Choosing N-representability conditions beyond P, Q and G: 8 electrons in 7 orbitals of the triplet [N]=C[NH] with its N1–C bond stretched to 2.10 Å

The triplet CH₂N₂ (SMILES [N]=C[NH], with its heavy atoms numbered from the left), with its N1–C bond stretched from 1.27 to 2.10 Å. It lies in the xy plane. Bond lengths in Å: C–H4 1.10. We keep 8 electrons in 7 atom-centred combinations of ROHF/cc-pVDZ orbitals of the triplet, and freeze the other 14. They are 1 = s(N1), 2 = sp(C→H4), 3 = s(H4), 4 = p(N1→C), 5 = sp(C→N1), 6 = p(N1), 7 = pz(N1).

H = Σ h_pq E_pq + ½ Σ (pq|rs)(E_pq E_rs − δ_qr E_ps), where E_pq = a_p†a_q + b_p†b_q, and a and b annihilate up and down electrons. Our bounds are for this finite model, defined by these rounded integrals, with h_pq = h_qp, (pq|rs) = (qp|rs) = (rs|pq) and all others zero. Repulsion integrals under 3 were replaced by their mean field. All energies are in millihartree.
h11 = −4089, h22 = −2823, h33 = −2163, h44 = −3758, h55 = −2853, h66 = −3674, h77 = −3666, h12 = 1, h13 = −11, h14 = −232, h15 = −71, h16 = 16, h23 = −423, h24 = 22, h25 = −216, h26 = 13, h34 = −31, h35 = 15, h36 = 7, h45 = −128, h46 = 10, h56 = 6
(11|11) = 708, (11|22) = 222, (11|33) = 175, (11|44) = 643, (11|55) = 276, (11|66) = 668, (11|77) = 666, (22|22) = 836, (22|33) = 504, (22|44) = 268, (22|55) = 585, (22|66) = 234, (22|77) = 233, (33|33) = 795, (33|44) = 199, (33|55) = 344, (33|66) = 183, (33|77) = 181, (44|44) = 713, (44|55) = 344, (44|66) = 629, (44|77) = 628, (55|55) = 678, (55|66) = 290, (55|77) = 291, (66|66) = 703, (66|77) = 630, (77|77) = 699
(14|14) = 113, (16|16) = 133, (17|17) = 133, (23|23) = 14, (25|25) = 54, (35|35) = 10, (45|45) = 9, (46|46) = 40, (47|47) = 40, (67|67) = 35
(11|14) = −37, (11|15) = 10, (11|24) = −9, (11|25) = 17, (11|34) = 3, (11|35) = 9, (11|36) = −4, (11|45) = −12, (22|13) = −3, (22|14) = 36, (22|15) = −16, (22|16) = −6, (22|23) = 9, (22|25) = −8, (22|26) = 10, (22|35) = −5, (22|45) = −13, (22|46) = −4, (22|56) = −5, (33|13) = −4, (33|14) = 20, (33|15) = −7, (33|16) = −8, (33|23) = 22, (33|24) = 3, (33|25) = −15, (33|26) = 5, (33|34) = −4, (33|35) = −44, (33|45) = −5, (33|46) = −4, (33|56) = −4, (44|14) = 55, (44|15) = 6, (44|24) = −8, (44|25) = 22, (44|34) = 3, (44|35) = 12, (44|36) = −3, (44|45) = −3, (55|14) = 53, (55|15) = −15, (55|23) = −13, (55|25) = 22, (55|35) = 26, (55|45) = 4, (66|14) = 16, (66|15) = 5, (66|24) = −8, (66|25) = 18, (66|34) = 3, (66|35) = 10, (66|36) = −4, (66|45) = −7, (77|14) = 16, (77|15) = 5, (77|24) = −8, (77|25) = 18, (77|34) = 3, (77|35) = 10, (77|36) = −3, (77|45) = −7
(12|25) = −3, (14|15) = −7, (14|25) = 5, (14|45) = 10, (16|25) = −5, (16|46) = 23, (17|47) = 23, (23|35) = −5, (24|25) = −5, (25|45) = 5, (25|46) = −4

How cheaply can we bound the energy E of the lowest triplet to within 0.7? The variational 2-RDM (two-electron reduced density matrix) lower bound, or bootstrap, is a semidefinite program. Its unknowns are the one- and two-body moments (expectation values), and it minimizes ⟨H⟩ under conditions that the true state meets. The moments that it finds, the minimizer, need not be those of any state. They can be taken real, and averaged over spin rotations and the changes of orbitals' signs that leave H unchanged. For an open shell, averaging over rotations makes the program smaller but the bound weaker. We start with the sum rules ⟨N⟩ = 8, ⟨E_pq N⟩ = 8⟨E_pq⟩ and ⟨S²⟩ = 2, and with ⟨O†O⟩ ≥ 0 for every O that removes two electrons (the P condition), adds two (Q) or moves one (G). At each step we try further conditions, going on to larger ones, up to a limit, if none gains much. We shortlist them by their results, and from that list keep the cheapest that meets the target, or else the cheapest that gains at least half as much as the best.

For orbital 1, say, α1 = a1†a1, β1 = b1†b1, α1′ = 1 − α1, n1 = E11, m1 = 2 − n1, q1 = n1 − 1, S1 is its spin, and z1 and s1 project on zero and single occupation. A configuration lists the number of electrons in each orbital. The upper bound comes from a trial state, here the lowest triplet eigenvector, at −16990.99. Its main configurations, with their weights rounded down, are 2111111 41.4%, 2201111 20.3%, 2021111 10.1%, 2112011 8.1%, 2110211 5.9%, 2202011 4.9%. Numbers are computed in floating point unless they are called proved. Proved bounds are rounded outwards. Unproved energies and gains can be off by 1 in their last digit, as we round them so that they add up. Working uses the printed numbers, an expectation value given without working uses the unrounded moments, and a 0 may be a small number rounded.

Step 1. P, Q and G give −16999.12, which leaves a gap of 8.13. We show a few of the moments, rounded, in units of 10⁻⁴. We mostly pick ones that differ a lot from the trial state's, or that a test below depends on.
moment | meaning | trial state | minimizer
z1 | s(N1) empty | 9 | 28
S1·S7 | spin correlation of s(N1) and pz(N1) | 3 | 18
S4·S5 | spin correlation of p(N1→C) and sp(C→N1) | −5065 | −5350
S4·S6 | spin correlation of p(N1→C) and p(N1) | 1027 | 1304
S4·S7 | spin correlation of p(N1→C) and pz(N1) | 1030 | 1338
E51 | an electron from s(N1) to sp(C→N1) | 59 | 101
E41² | a pair from s(N1) to p(N1→C) | −201 | −307
Against the trial state, the minimizer changes the terms of H that move no electrons by −9.3. Among the others, it saves most on moving a pair from s(N1) to p(N1→C) (−1.2), then an electron from s(N1) to sp(C→N1) (−0.8), then a pair from sp(C→H4) to sp(C→N1) (−0.6).

Erdahl's T1 condition is ⟨O†O + OO†⟩ ≥ 0 for any sum O of products of three annihilators. The three-body terms cancel. T2 is like T1, but for products of a creator followed by two annihilators. The negative eigenvalues of the whole T1 matrix, over spin orbitals, add up to −2544 in those units, with most weight on products of the orbitals 457 (23%), 456 (20%), 236 (5%) and 235 (4%). Those of T2 add up to −11488, led by 4†45 (7%), 4†47 (5%), 4†46 (5%) and 7†45 (5%).

To find the numbered tests, we scan thousands of simple inequalities at the minimizer, and pick a few that it breaks, favouring short ones with a large estimated gain.

(1) The spin of pz(N1) can couple to s(N1) only while that holds one electron, and S1·S7 is −¾ in a singlet and ¼ in a triplet. So S1·S7 ≤ ¼ s1.
⟨¼ s1 − S1·S7⟩ = ¼(43) − 18 = −7.25, which is impossible. The trial state gives 6.8.

(2) This tests the spins and occupations of p(N1→C), sp(C→N1) and pz(N1) with the T2 operators u = a7†a4a5, v = b7†b4a5 and w = b7†a4b5, writing (u,v) for ⟨u†v + vu†⟩.
(u,u) = ⟨α4α5α7′ + α4′α5′α7⟩ = ⟨¼ + ¼ q4q5 − ¼ q4q7 − ¼ q5q7 + ⅓ S4·S5 − ⅓ S4·S7 − ⅓ S5·S7⟩ = 2500 + ¼(−2432) − ¼(−13) − ¼(11) + ⅓(−5350) − ⅓(1338) − ⅓(−1215) ≈ 68
(v,v) = ⟨β4α5β7′ + β4′α5′β7⟩ = ⟨¼ + ¼ q4q5 − ¼ q4q7 − ¼ q5q7 − ⅓ S4·S5 − ⅓ S4·S7 + ⅓ S5·S7⟩ = 2500 + ¼(−2432) − ¼(−13) − ¼(11) − ⅓(−5350) − ⅓(1338) + ⅓(−1215) ≈ 2825
(w,w) = ⟨α4β5β7′ + α4′β5′β7⟩ = ⟨¼ + ¼ q4q5 − ¼ q4q7 − ¼ q5q7 − ⅓ S4·S5 + ⅓ S4·S7 − ⅓ S5·S7⟩ = 2500 + ¼(−2432) − ¼(−13) − ¼(11) − ⅓(−5350) + ⅓(1338) − ⅓(−1215) ≈ 4527
(u,v) = ⟨a4†b7†b4a7⟩ = ⟨−⅔ S4·S7⟩ = −⅔(1338) = −892
(u,w) = ⟨a5†b7†b5a7⟩ = ⟨−⅔ S5·S7⟩ = −⅔(−1215) = 810
(v,w) = ⟨−a4†b5†b4a5⟩ = ⟨⅔ S4·S5⟩ = ⅔(−5350) ≈ −3567
For O = 3u + 2v + w, (O,O) = 9(68) + 4(2825) + 4527 + 12(−892) + 6(810) + 4(−3567) = −3673, which is impossible. The trial state gives 645. Mixing in 3673/4318 ≈ 85% of the trial state would repair it, so alone it can close at most that much of the gap.

(3) W = 5 S4·S5 − 3 S4·S6 vanishes unless p(N1→C) has an unpaired electron. If only orbital 5 has one too, W ≥ −15/4, and if only 6 has, W ≥ −¾. If both have, W is ½ in the quartet and −4 or 3 in the doublets. So W ≥ −4 s4.
⟨4 s4 + 5 S4·S5 − 3 S4·S6⟩ = 4(7464) + 5(−5350) − 3(1304) = −806, which is impossible. The trial state gives 1270. So alone it can close at most 806/2076 ≈ 39% of the gap.

T2′ extends T2 by letting each of its two squares add its own single annihilators, on any of the same orbitals, to O. Braces limit O to some orbitals. Three sets in braces give the orbitals for each of O's three factors. Doublet or quartet limits O to that spin. We can ask that a few orbitals have a positive reduced density matrix, with only the electron numbers and spins that the other orbitals can complete. Its higher moments are new unknowns, shared with any other condition on those orbitals. A triangle inequality says that the probabilities of an occupation pattern on three spin orbitals and of its opposite have a nonnegative sum.
A condition's cost is its number of Lagrange multipliers: one for an equation or inequality, and r(r + 1)/2 for each spin block with r rows, which makes 3724 for P, Q and G. Its least eigenvalue is that of its matrix at the current minimizer, in the moments' units, with a row for each distinct product of operators. Its gain is the rise in the bound when we add it and solve again. A density matrix has a row for each allowed state. Higher moments are chosen to make the least eigenvalue as large as possible, even where kept conditions share them.
To search for good orbitals for a type of condition, we estimate the gains of many choices, solve with up to three of the most promising, and list the best. Other candidates may just take the orbitals of a numbered test. In all we solve with 14 conditions, and list 11.
condition | cost | least eigenvalue | gain
(2) alone | 1 | – | 0.99
(3) alone | 1 | – | 0.31
T1 on {4}{5}{6,7} | 13 | −263 | 2.56
(1) for every choice of orbitals | 42 | – | 0.13
T2 on {6,7}†{4}{5,6} | 46 | −265 | 2.59
T2′ on {6,7}†{4}{5,6} | 146 | −265 | 2.59
(3) for every choice of orbitals | 210 | – | 0.47
(2) for every choice of orbitals | 210 | – | 2.57
quartet T2 on {4,5,6,7} | 300 | −134 | 0.65
density matrices of all pairs | 315 | −3.8 | 0.14
all triangle inequalities | 728 | 0.55 | 0.00
We keep T1 on {4}{5}{6,7}, and the gap falls to 5.57.

Step 2.
moment | meaning | trial state | minimizer
q2q5 | excess electrons in sp(C→H4) times excess electrons in sp(C→N1) | −414 | −502
S2·S5 | spin correlation of sp(C→H4) and sp(C→N1) | −3 | 72
S3·S5 | spin correlation of s(H4) and sp(C→N1) | −28 | −112
E41 | an electron from s(N1) to p(N1→C) | 278 | 301
E41² | a pair from s(N1) to p(N1→C) | −201 | −328

The negative eigenvalues of T1 add up to −1681, led by 457 (10%), 456 (10%), 237 (6%) and 236 (5%). Those of T2 add up to −7649, led by 5†45 (4%), 4†45 (3%), 4†47 (3%) and 4†46 (3%).

(4) An odd number of electrons in sp(C→H4), s(H4) and sp(C→N1) leaves a net spin. With Y = q2 + q3 + q5 and T = S2 + S3 + S5, Y + 2Tz is odd, so its square is at least 1, and averaging over rotations gives 3Y² + 4T² ≥ 3.
⟨Y²⟩ = ⟨3 − s2 − s3 − s5 + 2 q2q3 + 2 q2q5 + 2 q3q5⟩ = 30000 − 5686 − 5822 − 7244 + 2(−4094) + 2(−502) + 2(234) = 2524
⟨T²⟩ = ⟨¾ s2 + ¾ s3 + ¾ s5 + 2 S2·S3 + 2 S2·S5 + 2 S3·S5⟩ = ¾(5686) + ¾(5822) + ¾(7244) + 2(−4204) + 2(72) + 2(−112) = 5576
⟨3Y² + 4T² − 3⟩ = 3(2524) + 4(5576) − 30000 = −124, which is impossible. The trial state gives 100.

We solve with 16 conditions, and list 8.
condition | cost | least eigenvalue | gain
(4) for every choice of orbitals | 35 | – | 0.02
quartet T1 on {2,3,4,5,6} | 55 | −21 | 0.14
T2′ on {6}†{4}{3,5} | 81 | −61 | 0.15
T1 on {5}{6,7}{2,3,4} | 99 | −40 | 0.52
density matrix of {2,3,5} | 104 | −0.93 | 0.29
T2′ on {6,7}†{4}{5,6} | 146 | −14 | 0.05
density matrices of {1,3,4}, {1,4,5} and {2,3,4} | 312 | −1.9 | 0.50
T2 on {4,6,7}†{2,5}{3,4} | 378 | −60 | 1.10
The last addition has cut the gain of T2′ on {6,7}†{4}{5,6} from 2.59 to 0.05. We keep T2 on {4,6,7}†{2,5}{3,4}, and the gap falls to 4.47.

Step 3.
moment | meaning | trial state | minimizer
z1 | s(N1) empty | 9 | 31
S3·S6 | spin correlation of s(H4) and p(N1) | −35 | 0
S3·S7 | spin correlation of s(H4) and pz(N1) | −39 | 6
E41² | a pair from s(N1) to p(N1→C) | −201 | −324
E41q5 | an electron from s(N1) to p(N1→C), times excess electrons in sp(C→N1) | −147 | −205

The negative eigenvalues of T1 add up to −1469, led by 457 (10%), 456 (8%), 237 (6%) and 235 (6%). Those of T2 add up to −5602, led by 6†45 (3%), 4†47 (2%), 5†45 (2%) and 7†45 (2%).

(5) This tests the amplitude for moving an electron from s(N1) to p(N1→C) with the T2 operators u = b1†a1a5, v = b1†a4a5, w = b4†a1a5 and x = b1†a2a6.
(u,u) = ⟨α1β1′α5 + α1′β1α5′⟩ = ⟨½ m1 − z1 + ⅔ S1·S5⟩ = 9
(v,v) = ⟨β1′α4α5 + β1α4′α5′⟩ = ⟨¼ − ¼ q4 − ¼ q5 + ¼ m1q4 + ¼ m1q5 + ¼ q4q5 + ⅓ S1·S4 + ⅓ S1·S5 + ⅓ S4·S5⟩ = 227
(w,w) = ⟨α1β4′α5 + α1′β4α5′⟩ = ⟨¼ − ¼ q4 + ¼ q5 + ¼ m1q4 − ¼ m1q5 − ¼ q4q5 + ⅓ S1·S4 + ⅓ S1·S5 + ⅓ S4·S5⟩ = 1135
(x,x) = ⟨β1′α2α6 + β1α2′α6′⟩ = ⟨¼ − ¼ q2 − ¼ q6 + ¼ m1q2 + ¼ m1q6 + ¼ q2q6 + ⅓ S1·S2 + ⅓ S1·S6 + ⅓ S2·S6⟩ = 2113
(u,v) = ⟨−a4†a1 + a4†a1β1′ + a4†a1α5⟩ = ⟨−⅓ E41 + ½ E41m1 + ⅙ E41q5 − ⅙ E51E45⟩ = −33
(u,w) = ⟨b4†b1α1′ − b4†b1α5⟩ = ⟨−⅓ E41 + ½ E41m1 − ⅓ E41q5 − ⅙ E51E45⟩ = 70
(u,x) = ⟨a2†a6†a5a1⟩ = ⟨⅙ E21E65 − ⅙ E61E25⟩ = −74
(v,w) = ⟨−a4†b4†b1a1⟩ = ⟨−½ E41²⟩ = 162
(v,x) = ⟨a2†a6†a5a4⟩ = ⟨⅙ E24E65 − ⅙ E64E25⟩ = −36
(w,x) = 0
For O = 20u + 4v − 2w + x, (O,O) = 400(9) + 16(227) + 4(1135) + 2113 + 160(−33) − 80(70) + 40(−74) − 16(162) + 8(−36) − 4(0) = −2835, which is impossible. The trial state gives 5108. So alone it can close at most 2835/7943 ≈ 36% of the gap.

We solve with 36 conditions, and list 12. From a long list like this one we also drop some at random, but never the best of all.
condition | cost | least eigenvalue | gain
(5) alone | 1 | – | 0.06
(5) with any coefficients | 10 | −7.3 | 0.07
T1 on {5}{6,7}{2,3,4} | 99 | −6.2 | 0.01
quartet T1 on {1,2,3,4,5,6} | 210 | −23 | 0.18
density matrices of all pairs | 315 | −2.9 | 0.02
T1 on {2,5}{2,3,5}{1,3,4,5} | 328 | −25 | 0.42
T2′ on {1,4,5} | 606 | −18 | 0.17
T1 on {1,2,3,4,5} | 875 | −32 | 0.78
T2′ on {1,2,3,4,5,6}†{4}{3,4,5} | 981 | −44 | 0.12
quartet T2 on {1,2,3,4,5} | 1275 | −18 | 0.31
T1 on {1,3,4}{2,4,5}{2,3,6,7} | 2155 | −69 | 1.36
T2 on {1,4,6}†{1,2,5}{2,3,4,5} | 2208 | −38 | 0.52
We keep T1 on {1,2,3,4,5}, and the gap falls to 3.69.

Step 4.
moment | meaning | trial state | minimizer
S3·S6 | spin correlation of s(H4) and p(N1) | −35 | 12
S3·S7 | spin correlation of s(H4) and pz(N1) | −39 | −8
S5·S7 | spin correlation of sp(C→N1) and pz(N1) | −1168 | −1235
E41 | an electron from s(N1) to p(N1→C) | 278 | 329
E41² | a pair from s(N1) to p(N1→C) | −201 | −310
Against the trial state, the minimizer changes the terms of H that move no electrons by −0.3. Among the others, it saves most on moving an electron from s(N1) to p(N1→C) (−1.3), then a pair from s(N1) to p(N1→C) (−1.2), then an electron from sp(C→H4) to sp(C→N1) (−1.2).

The negative eigenvalues of T1 add up to −1290, led by 457 (17%), 456 (8%), 237 (7%) and 447 (7%). Those of T2 add up to −5138, led by 4†47 (4%), 5†47 (4%), 4†57 (4%) and 7†45 (4%).

We solve with 15 conditions, and list 7.
condition | cost | least eigenvalue | gain
quartet T1 | 630 | −8.3 | 0.15
all triangle inequalities | 728 | 0.17 | 0.00
density matrix of {1,4,5,7} | 878 | −6.2 | 0.40
quartet T2 on {1,2,3,5,6} | 1275 | −8.1 | 0.18
T2′ on {4,6,7}†{1,3,5}{2,3,4} | 2445 | −49 | 0.45
T1 on {1,2,3,4,5,6} | 2695 | −90 | 1.31
T2′ on {2,3,6,7}†{2,3,4}{1,2,3,5} | 5131 | −69 | 0.77
We keep T1 on {1,2,3,4,5,6}, and the gap falls to 2.38.

Step 5.
moment | meaning | trial state | minimizer
m1 | holes in s(N1) | 59 | 92
s7 | pz(N1) singly occupied | 10000 | 9962
S2·S7 | spin correlation of sp(C→H4) and pz(N1) | −3 | 31
E41 | an electron from s(N1) to p(N1→C) | 278 | 303
E41² | a pair from s(N1) to p(N1→C) | −201 | −294

The negative eigenvalues of T1 add up to −526, led by 457 (29%), 237 (16%), 447 (10%) and 557 (9%). Those of T2 add up to −2178, led by 7†45 (6%), 4†47 (5%), 5†47 (5%) and 4†57 (4%).

We solve with 14 conditions, and list 10.
condition | cost | least eigenvalue | gain
T2 on {1,4,5}†{7}{1,4,5} | 216 | −140 | 0.30
density matrices of all pairs | 315 | −3.2 | 0.03
density matrix of {1,4,5,6} | 878 | −0.32 | 0.43
T2′ on {1,4,5}†{4,7}{1,5,7} | 981 | −158 | 0.30
quartet T2 on {1,4,5,6,7} | 1275 | −5.9 | 0.05
density matrices of {1,4,5,6} and {1,4,5,7} | 1756 | −4.1 | 0.65
T2′ on {2,3,6,7}†{2,3,4}{1,2,3,5} | 5131 | −43 | 0.28
all of T1 | 6958 | −140 | 0.68
quartet T2 | 10878 | −11 | 0.22
T2 on {1,2,4,5,6}†{1,2,3,4,5,6}{1,2,3,4,5,6,7} | 34485 | −156 | 0.73
We keep the density matrix of {1,4,5,6}, and the gap falls to 1.95.

Step 6.
moment | meaning | trial state | minimizer
S2·S7 | spin correlation of sp(C→H4) and pz(N1) | −3 | 29
S3·S7 | spin correlation of s(H4) and pz(N1) | −39 | −22
S5·S6 | spin correlation of sp(C→N1) and p(N1) | −1164 | −1231
E41 | an electron from s(N1) to p(N1→C) | 278 | 303
E52 | an electron from sp(C→H4) to sp(C→N1) | 1207 | 1234

The negative eigenvalues of T1 add up to −411, led by 457 (27%), 237 (23%), 447 (9%) and 557 (8%). Those of T2 add up to −1536, led by 7†45 (7%), 7†23 (6%), 4†47 (5%) and 5†47 (4%).

condition | cost | least eigenvalue | gain
quartet T1 | 630 | 0 | 0.00
all triangle inequalities | 728 | 2.8 | 0.00
density matrices of {1,4,5,7} and {2,3,4,7} | 1756 | −2.8 | 0.32
all of T1 | 6958 | −102 | 0.57
T2 on {1,2,4,5,6}†{1,2,3,4,5,6}{1,2,3,4,5,6,7} | 34485 | −110 | 0.35
We keep the density matrices of {1,4,5,7} and {2,3,4,7}, and the gap falls to 1.63.

Step 7. The unit is now 10⁻⁵.
moment | meaning | trial state | minimizer
s6 | p(N1) singly occupied | 99887 | 99775
S2·S7 | spin correlation of sp(C→H4) and pz(N1) | −25 | 338
S3·S7 | spin correlation of s(H4) and pz(N1) | −395 | −209
S6·S7 | spin correlation of p(N1) and pz(N1) | 24972 | 24964
E52 | an electron from sp(C→H4) to sp(C→N1) | 12073 | 12364
Against the trial state, the minimizer changes the terms of H that move no electrons by −0.56. Among the others, it saves most on moving an electron from sp(C→H4) to sp(C→N1) (−0.76), then an electron from s(N1) to p(N1→C) (−0.43), then a pair from s(N1) to p(N1→C) (−0.28).

The negative eigenvalues of T1 add up to −1957, led by 237 (27%), 457 (24%), 567 (5%) and 467 (4%). Those of T2 add up to −8464, led by 7†23 (6%), 7†45 (6%), 3†37 (4%) and 7†67 (3%).

(6) The spin of pz(N1) can couple to p(N1) only while that holds one electron. So S6·S7 ≤ ¼ s6.
⟨¼ s6 − S6·S7⟩ = ¼(99775) − 24964 = −20.25, which is impossible. The trial state gives 0.1.

condition | cost | least eigenvalue | gain
density matrix of {6,7} | 15 | −10 | 0.01
density matrices of all pairs | 315 | −10 | 0.01
all of T1 | 6958 | −367 | 0.42
quartet T2 | 10878 | −33 | 0.05
T2′ on {2,3,4,5,6,7}†{2,5}{1,2,3,4,6,7} | 13839 | −282 | 0.67
all of T2 | 69874 | −625 | 0.86
We keep T2′ on {2,3,4,5,6,7}†{2,5}{1,2,3,4,6,7}, and the gap falls to 0.96.

Step 8. The unit is now 10⁻⁴.
moment | meaning | trial state | minimizer
S3·S6 | spin correlation of s(H4) and p(N1) | −35 | −50
S3·S7 | spin correlation of s(H4) and pz(N1) | −39 | −23
S4·S7 | spin correlation of p(N1→C) and pz(N1) | 1030 | 1055
E52 | an electron from sp(C→H4) to sp(C→N1) | 1207 | 1228
E41² | a pair from s(N1) to p(N1→C) | −201 | −225

The negative eigenvalues of T1 add up to −90, led by 457 (42%), 237 (10%), 267 (7%) and 367 (5%). Those of T2 add up to −344, led by 7†45 (11%), 5†47 (5%), 4†57 (5%) and 7†67 (4%).

condition | cost | least eigenvalue | gain
density matrices of all pairs | 315 | −0.14 | 0.00
density matrices of {1,2,3}, {2,6,7}, {3,6,7} and {5,6,7} | 416 | −0.45 | 0.00
quartet T1 | 630 | 0 | 0.00
quartet T2 | 10878 | −2.0 | 0.01
all of T2 | 69874 | −31 | 0.36
We keep all of T2, and the gap falls to 0.60.

These eight additions cost 90308, and meet the target. Leaving out each addition in turn would lose 0.00, 0.00, 0.00, 0.04, 0.03, 0.03, 0.17 and 0.36. So T1 on {1,2,3,4,5,6}, the costliest that the target can spare, could now be dropped, which would save 2695 and leave a gap of 0.64. For comparison, P, Q and G would leave 1.70 with all of T1 at a cost of 6958, or 0.15 with all of T2′ at a cost of 74781.

For the member of the multiplet with Sz = S, which S₊ annihilates, instead of the average over rotations, P, Q and G alone would cost 10675 and leave an energy gap of 1.49.

For the conditions that we kept, the Lagrange multipliers write H as a constant plus terms with nonnegative expectation values (a sum-of-squares certificate, too long to print). Rounding them and the trial state, checking in exact arithmetic and rounding the result outwards proves −16991.60 ≤ E ≤ −16990.98.
Evaluating the certificate in the trial state shows where the remaining gap is, rounded so as to add up: 0.02 in Q, 0.07 in G, 0.06 in T1 on {1,2,3,4,5,6}, 0.02 in the density matrix of {1,4,5,6}, 0.01 in the density matrices of {1,4,5,7} and {2,3,4,7}, 0.18 in T2′ on {2,3,4,5,6,7}†{2,5}{1,2,3,4,6,7} and 0.24 in all of T2. The other conditions have under 0.01 each.